The Neumann gap of a polyomino of 15 squares

· · · A · · ·
· · B C D E F
· · G H I J ·
K L M · N · ·
· O · · · · ·

With ∂ψ/∂n = 0 on the boundary of these 15 unit squares, the continuum −∇² has λ₁ = 0. Bound λ₂. Where does the comparison with a graph lose?

Bounds are rounded outwards (lower ones down, upper ones up). Widths come from the printed bounds.

Let m be the mean of ψ on a square. Over adjacent pairs, Σ(m − m′)² ≤ ∫|∇ψ|², and the variance within the squares is at most ∫|∇ψ|²/π². Adding the variances between and within them gives 1/λ₂ ≤ 1/a + 1/π², where a is the gap of the squares' graph Laplacian.

Dropping BG, DI and EJ leaves a tree. Join every pair of squares by its path. By Cauchy–Schwarz, 15/a is at most the largest total length of the paths through one link.

link | smaller side | sizes | each side's summed distances to it | total length
CH | ABCDEF | 6, 9 | 8, 19 | 6×9 + 9×8 + 6×19 = 240
GH | GKLMO | 5, 10 | 9, 19 | 5×10 + 10×9 + 5×19 = 235
GM | KLMO | 4, 11 | 5, 29 | 4×11 + 11×5 + 4×29 = 215
LM | KLO | 3, 12 | 2, 40 | 3×12 + 12×2 + 3×40 = 180
CD | DEF | 3, 12 | 3, 30 | 3×12 + 12×3 + 3×30 = 162
HI | IJN | 3, 12 | 2, 28 | 3×12 + 12×2 + 3×28 = 144
DE | EF | 2, 13 | 1, 42 | 2×13 + 13×1 + 2×42 = 123
EF | F | 1, 14 | 0, 55 | 14 + 55 = 69
KL | K | 1, 14 | 0, 53 | 14 + 53 = 67
LO | O | 1, 14 | 0, 53 | 14 + 53 = 67
IJ | J | 1, 14 | 0, 41 | 14 + 41 = 55
IN | N | 1, 14 | 0, 41 | 14 + 41 = 55
AC | A | 1, 14 | 0, 35 | 14 + 35 = 49
BC | B | 1, 14 | 0, 35 | 14 + 35 = 49

So a ≥ 1/16 and λ₂ ≥ 0.0621. The full Laplacian has the diagonal (1, 2, 4, 3, 3, 1, 3, 3, 4, 2, 1, 3, 2, 1, 1). With 0.125 taken off it, the pivots are 0.875, 1.88, 2.20, 2.42, 2.46, 0.469, 2.18, 1.53, 2.18, 0.084, 0.875, 1.73, −2.55, 2.27, 0.0036. Only M's is negative, so a > 0.125 and λ₂ ≥ 0.123. From above, try a bilinear ψ with these corner values:

  ·   ·   ·  −5  −5   ·   ·   ·
  ·   ·  −1  −3  −6 −11 −14 −15
  ·   ·   2  −1  −6 −11 −13 −15
 23  21  12   5  −7 −10 −12   ·
 23  21  17  12 −10  −9   ·   ·
  ·  20  21   ·   ·   ·   ·   ·

Summed from A to O, ∫|∇ψ|² = (24 + 76 + 106 + 150 + 40 + 16 + 550 + 520 + 100 + 30 + 24 + 316 + 436 + 28 + 52)/6 = 1234/3, ∫ψ² = (822 + 58 + 628 + 2676 + 5422 + 7318 + 1000 + 430 + 2650 + 4776 + 17436 + 11494 + 4978 + 2926 + 14062)/36 = 19169/9 and ∫ψ = −1/4. Without its mean, ψ gives λ₂ ≤ 0.194. On triangles of diameter h, Crouzeix–Raviart elements with Liu's correction, and conforming linear ones, give these lower and upper bounds:

h | edges | lower | upper | width/upper | time
1 | 103 | 0.145 | 0.197 | 26% | 8 ms
1/2 | 386 | 0.158 | 0.179 | 12% | 10 ms
1/4 | 1492 | 0.1636 | 0.1717 | 4.7% | 30 ms
1/8 | 5864 | 0.1659 | 0.1691 | 1.9% | 0.2 s (also bounding λ₃ to λ₆)

Test each step on an accurate normalized trial state, of energy 0.1675 (uncertified). Its Σ(m − m′)² is 0.128, which is 76% of that energy. Its means carry 98.8% of the norm, and their Rayleigh quotient on the graph is 0.130, against a ≈ 0.126. The largest jumps in m are 0.17 at GM, 0.15 at LM, 0.14 at GH and 0.12 at HI.